Which solvable potential comes closest to a harmonic trap with a Gaussian dimple in two dimensions?

In the continuum in two dimensions, H = −½∇² + V(r) (ħ = 1, unit mass), with V(r) = r²/2 − e^(−0.5r²). With n radial nodes, bound the levels (n = 0, m = 0), (n = 1, m = 0), (n = 0, |m| = 2) and (n = 1, |m| = 1) by pointwise comparison with solvable potentials. Errors, in brackets, are relative to the kinetic energy.

Bounds are rounded outwards (lower ones down, upper ones up). Errors and the gap come from the printed numbers.

Let U be V plus the centrifugal term. If U − W ≥ c everywhere, min–max puts each level above c plus W's level, and U − W ≤ c puts it below. Each c is proved in interval arithmetic, for rounded parameters. Only some of the forms tried are listed. On each side the last is the best, leaving aside any that barely improves on a simpler one. Errors are measured from the middle of the node count's interval.

For n = 0, m = 0, U = r²/2 − e^(−0.5r²) − 0.125/r², and a validated node count gives 0.30969 < E < 0.30970, with a kinetic energy near 0.613.
- The oscillator form, W = ½[s(s − 1)/r² + b²r²], has the level ½[b(4n + 2s + 1)]. With s = 0.5 and b = 1: W = −0.125/r² + 0.5r² and U − W ≥ −1, tightest at r = 0. Adding ½[1·2] ≈ 1.0000 gives E ≥ 0.000 (51%).
- The Pöschl–Teller form, W = ½[α²s(s − 1)/sinh²(αr) − α²b(b + 1) sech²(αr)], has the level ½[−α²(b − s − 2n)²] if b > s + 2n. With α = 0.39, s = 0.5 and b = 8.74: W = −0.0190125/sinh²(0.39r) − 6.47395398 sech²(0.39r) and U − W ≥ 5.46717, tightest at r ≈ 0 and 1.2. Adding ½[−(0.39·8.24)²] ≈ −5.16361 gives E ≥ 0.3035 (1.0%).
- From below, the search found no gain from moving s away from 0.5 in the oscillator form.
- Oscillator, with s = 0.5 and b = 1.3: W = −0.125/r² + 0.845r² and U − W ≤ −0.946, tightest at r ≈ 0.86. Adding ½[1.3·2] ≈ 1.3000 gives E ≤ 0.354 (7.2%).
- From above, the search found no gain from moving s away from 0.5 in the oscillator form.
The gap is 8.2%. This is how far the two best curves lie from U:
r | 0.13 | 0.36 | 0.74 | 1.2 | 1.8
probability inside r | 2% | 15% | 49% | 83% | 98%
Pöschl–Teller, below | 0.0007 | 0.0021 | 0.0032 | 2×10⁻⁶ | 0.0485
oscillator, above | 0.0514 | 0.0360 | 0.0034 | 0.0376 | 0.3697

For n = 1, m = 0, U = r²/2 − e^(−0.5r²) − 0.125/r², and a validated node count gives 2.6246 < E < 2.6247, with a kinetic energy near 1.62.
- Oscillator, with s = 0.5 and b = 1: W = −0.125/r² + 0.5r² and U − W ≥ −1, tightest at r = 0. Adding ½[1·6] ≈ 3.000 gives E ≥ 2.00 (39%).
- Pöschl–Teller, with α = 0.29, s = 0.5 and b = 15.3: W = −0.0105125/sinh²(0.29r) − 10.4868495 sech²(0.29r) and U − W ≥ 9.4814, tightest at r ≈ 0 and 2.1. Adding ½[−(0.29·12.8)²] ≈ −6.8895 gives E ≥ 2.591 (2.1%).
- Oscillator, with s = 0.5 and b = 1.12: W = −0.125/r² + 0.6272r² and U − W ≤ −0.602, tightest at r ≈ 1.7. Adding ½[1.12·6] ≈ 3.360 gives E ≤ 2.76 (8.4%).

For n = 0, |m| = 2, U = r²/2 − e^(−0.5r²) + 1.875/r², and a validated node count gives 2.6870 < E < 2.6871, with a kinetic energy near 1.66.
- Pseudoharmonic, with s = 2.17 and b = 1: W = 1.26945/r² + 0.5r² and U − W ≥ −0.0713, tightest at r ≈ 1.3. Adding ½[1·5.34] ≈ 2.6700 gives E ≥ 2.598 (5.4%).
- Pöschl–Teller, with α = 0.24, s = 2.45 and b = 20.9: W = 0.102312/sinh²(0.24r) − 13.182048 sech²(0.24r) and U − W ≥ 12.4769, tightest at r ≈ 1.0 and 2.1. Adding ½[−(0.24·18.45)²] ≈ −9.8036 gives E ≥ 2.673 (0.85%).
- Oscillator, with s = 2.5 and b = 1.12: W = 1.875/r² + 0.6272r² and U − W ≤ −0.6026, tightest at r ≈ 1.7. Adding ½[1.12·6] ≈ 3.3600 gives E ≤ 2.758 (4.3%).
- The trigonometric Rosen–Morse form, W = ½[s(s − 1)α²/sin²(αr) − bα cot(αr)], has the level ½[−b²/(2n + 2s)² + α²(n + s)²] inside a wall at π/α. With α = 0.71, s = 3.27 and b = 8.5: W = 1.870941945/sin²(0.71r) − 3.0175 cot(0.71r) and U − W ≤ 0.8786, tightest at r ≈ 1.1 and 2.1. Adding ½[2.3217² − (8.5/6.54)²] ≈ 1.8505 gives E ≤ 2.730 (2.6%).

For n = 1, |m| = 1, U = r²/2 − e^(−0.5r²) + 0.375/r², and a validated node count gives 3.7014 < E < 3.7015, with a kinetic energy near 2.10.
- Pseudoharmonic, with s = 1.27 and b = 1: W = 0.17145/r² + 0.5r² and U − W ≥ −0.417, tightest at r ≈ 0.88. Adding ½[1·7.54] ≈ 3.770 gives E ≥ 3.35 (17%).
- Pöschl–Teller, with α = 0.23, s = 1.47 and b = 23: W = 0.018274305/sinh²(0.23r) − 14.6004 sech²(0.23r) and U − W ≥ 13.7554, tightest at r ≈ 0.66 and 2.4. Adding ½[−(0.23·19.53)²] ≈ −10.0886 gives E ≥ 3.666 (1.7%).
- Trigonometric Rosen–Morse, with α = 0.78, s = 2.17 and b = 6.1: W = 0.77233338/sin²(0.78r) − 2.379 cot(0.78r) and U − W ≤ 1.304, tightest at r ≈ 0.62 and 2.4. Adding ½[2.4726² − (6.1/6.34)²] ≈ 2.594 gives E ≤ 3.90 (9.5%).
- Oscillator, with s = 1.5 and b = 1.08: W = 0.375/r² + 0.5832r² and U − W ≤ −0.464, tightest at r ≈ 1.9. Adding ½[1.08·8] ≈ 4.320 gives E ≤ 3.86 (7.6%).

By these comparisons, the step from (n = 1, m = 0) up to (n = 0, |m| = 2) is between −0.09 and 0.14, which leaves their order open.